A stack of three layers of electrons and holes

Fermions with the Coulomb interaction fill parallel planes, each with density 1/(πr_s²) and a neutralizing background in that plane, with no tunnelling. In Hartree units, we bound the ground-state energy per particle, ε, for d = 6, 20 and 40.

Layer | Height z | Charge | r_s | Flavours | Principal masses
1 | 0 | −1 | 20 | 4 | 1, 5
2 | d | 1 | 40 | 4 | 1, 2
3 | 2d | −1 | 20 | 2 | 1

Bounds on ε are rounded outwards (lower ones down, upper ones up). Gaps and the trial's gain come from the printed numbers.

A layer with ν flavours has kinetic energy at least t = 1/(ν m r_s²), and its Fermi sea has the exchange energy −8/(3π√ν r_s), with m the masses' geometric mean and exchange reduced by the ellipse. From above, each layer is independently a sea, a polarized sea or a crystal (a polarized determinant of Gaussians on a triangular lattice). Let x be its share of the particles.

Layer | Share x | t | Exchange | Best state | Kinetic | Potential
1 | 4/9 | 0.000280 | −0.0204 | crystal | 0.00415 | −0.05139
2 | 1/9 | 0.000110 | −0.0105 | crystal | 0.00154 | −0.02602
3 | 4/9 | 0.001250 | −0.0300 | crystal | 0.00592 | −0.05065
So Σxt = 0.000692 and ε ≤ −0.0435.

From below (Onsager, Lieb–Narnhofer), smear each charge of layer i, and its background, over a ball of radius Rᵢ, and let zᵢⱼ be the layers' distances. By Newton's theorem that can only lower repulsion, and leaves attraction alone if Rᵢ + Rⱼ ≤ zᵢⱼ. The smeared energy is positive, once the self-energies 3x/(5R) are added. A sheet's potential is −2πn|z|, so unsmearing the backgrounds costs xᵢ⟨|zᵢⱼ + h − h′| − zᵢⱼ⟩/r_s,j² for each ordered pair of layers, h and h′ being heights in their balls. Within a layer that's 18xR/(35r_s²). For hollow shells 3/5 and 18/35 become 1/2 and 2/3.

d = 6 | 1 | 2 | 3
R | 4.41 | 1.59 | 4.41
R/r_s | 0.22 | 0.040 | 0.22
self-energy | 0.060469 | 0.041929 | 0.060469
own background | 0.002520 | 0.000057 | 0.002520
Opposite charges about touch for 1–2 (4.41 + 1.59 ≤ 6) and 2–3 (1.59 + 4.41 ≤ 6). No two layers' balls overlap. So ε ≥ 0.000692 − 0.162867 − 0.005097, which certifies −0.1673.

d = 20 | 1 | 2 | 3
R | 13.8 | 6.2 | 13.8
R/r_s | 0.69 | 0.16 | 0.69
self-energy | 0.019324 | 0.010753 | 0.019324
own background | 0.007886 | 0.000221 | 0.007886
Opposite charges about touch for 1–2 (13.8 + 6.2 ≤ 20) and 2–3 (6.2 + 13.8 ≤ 20). No two layers' balls overlap. So ε ≥ 0.000692 − 0.049401 − 0.015993, which certifies −0.0648.

d = 40 | 1 | 2 | 3
R | 20.4 | 19.6 | 20.4
R/r_s | 1.0 | 0.49 | 1.0
self-energy | 0.013072 | 0.003401 | 0.013072
own background | 0.011657 | 0.000700 | 0.011657
Opposite charges about touch for 1–2 (20.4 + 19.6 ≤ 40) and 2–3 (19.6 + 20.4 ≤ 40). No two layers' balls overlap. So ε ≥ 0.000692 − 0.029545 − 0.024014, which certifies −0.0529.

ε ≥ | d = 6 | d = 20 | d = 40
equal shells | −0.1706 (R = 3) | −0.0646 (R = 10) | −0.0546 (R = 18.1)
unequal shells | −0.1417 | −0.0611 | −0.0542
unequal balls | −0.1673 | −0.0648 | −0.0529
best gap/0.0442, the trial's gain over Σxt | 222% | 40% | 21%